A lower bound worked in full for singlet germylene (GeH₂) with Ge–H1 at 2.7 Å, (4e, 4o)

The model geometry, chosen for the singlet, is C2v, with these bond lengths in Å: each Ge–H 1.60. Angle: H1–Ge–H2 91°. From there Ge–H1 is set to 2.7 Å, the pieces moving rigidly. H is the Coulomb Hamiltonian of 4 electrons in the 4 natural orbitals of a ¹A′ CASSCF/cc-pVTZ solution, with 15 inner orbitals (11 a′, 4 a″) kept full.

Orbitals (Cs labels; main atomic weights):
1 (a′): on Ge; Ge 4s 74%, Ge 4p 22%
2 (a′): σ(Ge–H1); H1 1s 55%, Ge 4p 43%
3 (a′): σ*(Ge–H1); Ge 4p 55%, H1 1s 43%
4 (a″): Ge 4pπ

With E_pq = Σ_σ a†_pσ a_qσ, and leaving out the constant energy of the nuclei and inner orbitals, H = Σ h_pq E_pq + ½ Σ (pq|rs)(E_pq E_rs − δ_qr E_ps). The integrals below, rounded to whole millihartrees (mEh), define this finite model, whose lower bounds say nothing about the continuum. Those not related to them by permutation symmetry are zero.
h₁₁ = −1377, h₂₂ = −1142, h₃₃ = −1037, h₄₄ = −1081, h₁₂ = −23, h₁₃ = −51, h₂₃ = −21
(11|11) = 418, (22|22) = 367, (33|33) = 372, (44|44) = 434, (11|22) = 254, (11|33) = 282, (11|44) = 406, (22|33) = 360, (22|44) = 240, (33|44) = 268
(12|12) = 34, (13|13) = 36, (14|14) = 97, (23|23) = 138, (24|24) = 10, (34|34) = 12
(11|12) = −24, (11|13) = 14, (11|23) = 72, (12|13) = 27, (12|22) = 33, (12|23) = −31, (12|33) = 27, (12|44) = −33, (13|22) = 6, (13|23) = 9, (13|33) = 10, (13|44) = 5, (14|24) = −18, (14|34) = −2, (22|23) = −86, (23|33) = −69, (23|44) = 75, (24|34) = 9

Enclose its lowest singlet energy E by a trial state and a certificate short enough to check.

Energy bounds are rounded outwards (lower ones down, upper ones up), and floors on eigenvalues and the certificate's constant are rounded down. Gaps come from the printed energies.

The determinant Φ with occupations |2200⟩ has E₀ = 2h₁₁ + 2h₂₂ + (11|11) + (22|22) + 4(11|22) − 2(12|12) = −3305. These orthogonal functions have its spin:
E₃₂²Φ/2, with coupling to Φ (23|23) = 138, lies −2h₂₂ + 2h₃₃ − (22|22) + (33|33) − 4(11|22) + 4(11|33) + 2(12|12) − 2(13|13) = 323 above it
E₄₁²Φ/2, with coupling to Φ (14|14) = 97, lies −2h₁₁ + 2h₄₄ − (11|11) + (44|44) − 4(11|22) + 4(22|44) + 2(12|12) − 2(24|24) = 600 above it
E₃₁²E₄₂²Φ/4, with coupling to Φ 0
E₄₁E₄₂Φ, with squared norm 2 and coupling to Φ 2(14|24) = −36
On Φ and these, H − E₀ has the lower triangle [0; 138, 323; 97, 0, 600; 0, 97, 138, 923; −36, 0, 76, −18, 1062]. The coefficients 1, −0.37, −0.16, 0.06, 0.04 give E ≤ −3305 − 79.4549/1.1693 ≤ −3372.95. Full CI, which is numerically exact, gives E ≤ −3374.057, so the correlation energy E₀ − E is 69.057 mEh.

On 4 electrons, H is a sum over pairs of K = (h + h′)/3 + v, where h and h′ act on the pair's two electrons and v is their repulsion. A singlet has on average 3 singlet and 3 triplet pairs. Each costs at least K's lowest eigenvalue for its spin (the D condition). The normalized pair 11 has 2×(−1377)/3 + 418 = −500.0, and 12 has (−1377 − 1142)/3 + 254 ± 34. Here are K's blocks, as rounded lower triangles, each with a floor on its eigenvalues that was proved by exact elimination.
Singlet 11, 12, 13, 22, 23, 33, 44: [−500.0; −44.8, −551.7; −4.2, 92.0, −486.7; 34.0, 35.8, −43.8, −394.3; 38.2, −42.0, 28.3, −131.5, −228.3; 36.0, 12.7, −9.9, 138.0, −107.5, −319.3; 97.0, −25.5, −2.8, 10.0, 12.7, 12.0, −286.7] ≥ −642.2
Singlet 14, 24, 34: [−316.3; −58.7, −491.0; −14.0, 77.0, −426.0] ≥ −549.8
Triplet 12, 13, 23: [−619.7; 38.0, −558.7; −20.0, 10.3, −504.3] ≥ −641.7
Triplet 14, 24, 34: [−510.3; −22.7, −511.0; −10.0, 59.0, −450.0] ≥ −552.2
So E ≥ −3×642.2 − 3×641.7 = −3851.7, a gap of 692% of the correlation energy.

Holes give the Q condition. The full shell has the Fock elements F₁₁ = −1377 + 418 + 2×254 − 34 + 2×282 − 36 + 2×406 − 97 = 758, F₂₂ = −1142 + 367 + 2×254 − 34 + 2×360 − 138 + 2×240 − 10 = 751, F₃₃ = −1037 + 372 + 2×282 − 36 + 2×360 − 138 + 2×268 − 12 = 969, F₄₄ = −1081 + 434 + 2×406 − 97 + 2×240 − 10 + 2×268 − 12 = 1062, F₁₂ = −17, F₁₃ = 28 and F₂₃ = 82, and the energy tr(h + F) = −1097. Its 4 holes have −F for h and the same repulsion, and form 3 singlet and 3 triplet pairs.
Singlet 11, 12, 13, 22, 23, 33, 44: [−87.3; −25.9, −215.0; 6.6, 71.7, −257.7; 34.0, 54.7, −43.8, −133.7; 38.2, −34.3, 41.7, −160.3, −75.3; 36.0, 12.7, 0.9, 138.0, −136.2, −274.0; 97.0, −25.5, −2.8, 10.0, 12.7, 12.0, −274.0] ≥ −383.0
Singlet 14, 24, 34: [−103.7; −45.3, −354.3; −6.3, 56.7, −397.0] ≥ −437.6
Triplet 12, 13, 23: [−283.0; 17.7, −329.7; −27.7, 23.7, −351.3] ≥ −378.0
Triplet 14, 24, 34: [−297.7; −9.3, −374.3; −2.3, 38.7, −421.0] ≥ −442.9
So E ≥ −1097 − 3×437.6 − 3×442.9 = −3738.5, a gap of 528%.

Subtracting squares first does better. Let γ_pq = ⟨E_pq⟩ and Γ_pq,rs = Σ_στ ⟨a†_pσ a†_qτ a_sτ a_rσ⟩ = Γ_qp,sr = Γ_rs,pq in a real state, so that ⟨H⟩ = Σ h_pq γ_pq + ½ Σ (pr|qs) Γ_pq,rs. ‖B‖² is ⟨B†B⟩ summed over any spin components, P†_pq = a†_p↑a†_q↓ + a†_q↑a†_p↓ (one term if p = q), and σ_pq = a†_p σ a_q with Pauli's matrices.
s₁ = ‖P†₂₂ − 0.75P†₂₃ + 0.38P†₃₃ + 0.27P†₁₂‖² = 2.4152 − 0.0729γ₁₁ − 1.6354γ₂₂ − 0.7069γ₃₃ − 0.54γ₁₂ + 0.405γ₁₃ + 2.07γ₂₃ + 0.0729Γ₁₂,₁₂ + 0.0729Γ₁₂,₂₁ + 0.5Γ₂₂,₂₂ + 0.5625Γ₂₃,₂₃ + 0.5625Γ₂₃,₃₂ + 0.0722Γ₃₃,₃₃ + 0.54Γ₁₂,₂₂ − 0.405Γ₁₂,₂₃ − 0.405Γ₁₂,₃₂ + 0.2052Γ₁₂,₃₃ − 1.5Γ₂₂,₂₃ + 0.38Γ₂₂,₃₃ − 0.57Γ₂₃,₃₃
s₂ = ‖P†₁₄‖² = 2 − γ₁₁ − γ₄₄ + Γ₁₄,₁₄ + Γ₁₄,₄₁
s₃ = ‖E₁₂ + 0.9E₁₃ − 0.57E₄₄ + 0.17E₃₁‖² = 0.0289γ₁₁ + γ₂₂ + 0.81γ₃₃ + 0.3249γ₄₄ + 1.8γ₂₃ + Γ₁₂,₂₁ + 0.8389Γ₁₃,₃₁ + 0.3249Γ₄₄,₄₄ + 0.34Γ₁₁,₂₃ + 0.306Γ₁₁,₃₃ + 1.8Γ₁₂,₃₁ − 1.14Γ₁₄,₂₄ − 1.2198Γ₁₄,₃₄
s₄ = ‖P†₂₂ + 0.57P†₁₁ + 0.45P†₃₃‖² = 1.5274 − 0.3249γ₁₁ − γ₂₂ − 0.2025γ₃₃ + 0.16245Γ₁₁,₁₁ + 0.5Γ₂₂,₂₂ + 0.10125Γ₃₃,₃₃ + 0.57Γ₁₁,₂₂ + 0.2565Γ₁₁,₃₃ + 0.45Γ₂₂,₃₃
s₅ = ‖P†₁₁ + 0.25P†₂₃ + 0.21P†₄₄‖² = 1.1691 − γ₁₁ − 0.0625γ₂₂ − 0.0625γ₃₃ − 0.0441γ₄₄ + 0.5Γ₁₁,₁₁ + 0.0625Γ₂₃,₂₃ + 0.0625Γ₂₃,₃₂ + 0.02205Γ₄₄,₄₄ + 0.5Γ₁₁,₂₃ + 0.21Γ₁₁,₄₄ + 0.105Γ₂₃,₄₄
s₆ = ‖σ₁₁ + 0.18σ₁₃‖² = 3γ₁₁ + 0.0972γ₃₃ + 1.08γ₁₃ − 3Γ₁₁,₁₁ − 0.0648Γ₁₃,₁₃ − 0.0324Γ₁₃,₃₁ − 1.08Γ₁₁,₁₃
s₇ = ‖P†₁₁ + 0.24P†₄₄ − 0.23P†₁₂‖² = 1.1634 − 1.0529γ₁₁ − 0.0529γ₂₂ − 0.0576γ₄₄ + 0.46γ₁₂ + 0.5Γ₁₁,₁₁ + 0.0529Γ₁₂,₁₂ + 0.0529Γ₁₂,₂₁ + 0.0288Γ₄₄,₄₄ − 0.46Γ₁₁,₁₂ + 0.24Γ₁₁,₄₄ − 0.1104Γ₁₂,₄₄
s₈ = ‖P†₁₃ − 0.72P†₂₂ + 0.52P†₁₂‖² = 3.0592 − 1.2704γ₁₁ − 0.7888γ₂₂ − γ₃₃ + 0.7488γ₁₂ − 1.04γ₂₃ + 0.2704Γ₁₂,₁₂ + 0.2704Γ₁₂,₂₁ + Γ₁₃,₁₃ + Γ₁₃,₃₁ + 0.2592Γ₂₂,₂₂ + 1.04Γ₁₂,₁₃ − 0.7488Γ₁₂,₂₂ + 1.04Γ₁₂,₃₁ − 1.44Γ₁₃,₂₂
s₉ = ‖E₁₄ + 0.21E₄₁‖² = 0.0441γ₁₁ + γ₄₄ + 1.0441Γ₁₄,₄₁ + 0.42Γ₁₁,₄₄
s₁₀ = ‖P†₁₂ − 0.98P†₂₃ − 0.89P†₂₂ − 0.31P†₃₃‖² = 4.809 − γ₁₁ − 2.7525γ₂₂ − 1.0565γ₃₃ + 1.78γ₁₂ + 1.96γ₁₃ − 2.352γ₂₃ + Γ₁₂,₁₂ + Γ₁₂,₂₁ + 0.39605Γ₂₂,₂₂ + 0.9604Γ₂₃,₂₃ + 0.9604Γ₂₃,₃₂ + 0.04805Γ₃₃,₃₃ − 1.78Γ₁₂,₂₂ − 1.96Γ₁₂,₂₃ − 1.96Γ₁₂,₃₂ − 0.62Γ₁₂,₃₃ + 1.7444Γ₂₂,₂₃ + 0.2759Γ₂₂,₃₃ + 0.6076Γ₂₃,₃₃

In ⟨H⟩ − 149s₁ − 50.6s₂ − 11s₃ − 43s₄ − 135s₅ − 28.7s₆ − 129.2s₇ − 30s₈ − 28.1s₉ − 2s₁₀, these coefficients change:
constant: −2.4152×149 − 2×50.6 − 1.5274×43 − 1.1691×135 − 1.1634×129.2 − 3.0592×30 − 4.809×2 ≥ −936.28
γ₁₁: −1377 + 0.0729×149 + 50.6 − 0.0289×11 + 0.3249×43 + 135 − 3×28.7 + 1.0529×129.2 + 1.2704×30 − 0.0441×28.1 + 2 ≈ −1078.08
γ₂₂: −1142 + 1.6354×149 − 11 + 43 + 0.0625×135 + 0.0529×129.2 + 0.7888×30 + 2.7525×2 ≈ −821.88
γ₃₃: −1037 + 0.7069×149 − 0.81×11 + 0.2025×43 + 0.0625×135 − 0.0972×28.7 + 30 + 1.0565×2 ≈ −894.11
γ₄₄: −1081 + 50.6 − 0.3249×11 + 0.0441×135 + 0.0576×129.2 − 28.1 ≈ −1048.68
γ₁₂: −46 + 0.54×149 − 0.46×129.2 − 0.7488×30 − 1.78×2 ≈ −51
γ₁₃: −102 − 0.405×149 − 1.08×28.7 − 1.96×2 ≈ −197.26
γ₂₃: −42 − 2.07×149 − 1.8×11 + 1.04×30 + 2.352×2 ≈ −334.33
Γ₁₁,₁₁: 209 − 0.16245×43 − 0.5×135 + 3×28.7 − 0.5×129.2 ≈ 156.01
Γ₁₂,₁₂: 254 − 0.0729×149 − 0.0529×129.2 − 0.2704×30 − 2 ≈ 226.19
Γ₁₂,₂₁: 34 − 0.0729×149 − 11 − 0.0529×129.2 − 0.2704×30 − 2 ≈ −4.81
Γ₁₃,₁₃: 282 + 0.0648×28.7 − 30 ≈ 253.86
Γ₁₃,₃₁: 36 − 0.8389×11 + 0.0324×28.7 − 30 ≈ −2.3
Γ₁₄,₁₄: 406 − 50.6 = 355.4
Γ₁₄,₄₁: 97 − 50.6 − 1.0441×28.1 ≈ 17.06
Γ₂₂,₂₂: 183.5 − 0.5×149 − 0.5×43 − 0.2592×30 − 0.39605×2 ≈ 78.93
Γ₂₃,₂₃: 360 − 0.5625×149 − 0.0625×135 − 0.9604×2 ≈ 265.83
Γ₂₃,₃₂: 138 − 0.5625×149 − 0.0625×135 − 0.9604×2 ≈ 43.83
Γ₃₃,₃₃: 186 − 0.0722×149 − 0.10125×43 − 0.04805×2 ≈ 170.79
Γ₄₄,₄₄: 217 − 0.3249×11 − 0.02205×135 − 0.0288×129.2 ≈ 206.73
Γ₁₁,₁₂: −48 + 0.46×129.2 ≈ 11.43
Γ₁₁,₁₃: 28 + 1.08×28.7 ≈ 59
Γ₁₁,₂₂: 34 − 0.57×43 = 9.49
Γ₁₁,₂₃: 54 − 0.34×11 − 0.5×135 = −17.24
Γ₁₁,₃₃: 36 − 0.306×11 − 0.2565×43 ≈ 21.6
Γ₁₁,₄₄: 97 − 0.21×135 − 0.24×129.2 − 0.42×28.1 = 25.84
Γ₁₂,₁₃: 144 − 1.04×30 = 112.8
Γ₁₂,₂₂: 66 − 0.54×149 + 0.7488×30 + 1.78×2 ≈ 11.56
Γ₁₂,₂₃: −62 + 0.405×149 + 1.96×2 ≈ 2.27
Γ₁₂,₃₁: 54 − 1.8×11 − 1.04×30 = 3
Γ₁₂,₃₂: 12 + 0.405×149 + 1.96×2 ≈ 76.27
Γ₁₂,₃₃: 18 − 0.2052×149 + 0.62×2 ≈ −11.33
Γ₁₂,₄₄: −36 + 0.1104×129.2 ≈ −21.74
Γ₁₃,₂₂: −62 + 1.44×30 = −18.8
Γ₁₄,₂₄: −66 + 1.14×11 = −53.46
Γ₁₄,₃₄: 10 + 1.2198×11 ≈ 23.42
Γ₂₂,₂₃: −172 + 1.5×149 − 1.7444×2 ≈ 48.01
Γ₂₂,₃₃: 138 − 0.38×149 − 0.45×43 − 0.2759×2 ≈ 61.48
Γ₂₃,₃₃: −138 + 0.57×149 − 0.6076×2 ≈ −54.29
Γ₂₃,₄₄: 18 − 0.105×135 ≈ 3.83
Sharing each, unrounded, among its equal moments gives new integrals, and a new K.
Singlet 11, 12, 13, 22, 23, 33, 44: [−406.69; −3.94, −411.94; −4.78, 2.18, −405.84; 9.49, −3.84, −13.29, −390.06; −12.19, 6.39, 27.50, −44.85, −262.34; 21.60, −8.01, −32.35, 61.48, −117.19, −254.49; 25.84, −15.37, −2.83, 10.00, 2.70, 12.00, −285.66] ≥ −414.36
Singlet 14, 24, 34: [−336.46; −53.23, −373.52; −23.17, 28.28, −367.60] ≥ −413.96
Triplet 12, 13, 23: [−402.32; −0.82, −401.24; −4.12, 9.50, −350.00] ≥ −402.97
Triplet 14, 24, 34: [−370.58; −17.23, −393.52; −19.17, 10.28, −391.60] ≥ −402.97
So E ≥ −936.28 − 3×414.36 − 3×402.97 = −3388.27, a gap of 21%, and with the short trial state −3388.27 ≤ E ≤ −3372.95.

What each square buys, with the weights optimized afresh each time:
square | E ≥ with those up to it | E ≥ with all but it
s₁ | −3617 | −3605
s₂ | −3567.9 | −3406.1
s₃ | −3529.4 | −3406.1
s₄ | −3507.6 | −3429.3
s₅ | −3504.6 | −3439.1
s₆ | −3479.9 | −3500.2
s₇ | −3424.2 | −3456.0
s₈ | −3393.0 | −3423.0
s₉ | −3390.1 | −3392.9
s₁₀ | −3386.9 | −3390.1

A semidefinite program over all squares of aa, a†a† and a†a (DQG) certifies −3374.734 (a gap of 0.98%, in 0.05 s). Adding T1 and T2′, the sums of two squares of cubic operators whose three-electron terms cancel, gives −3374.058 (exact but for rounding).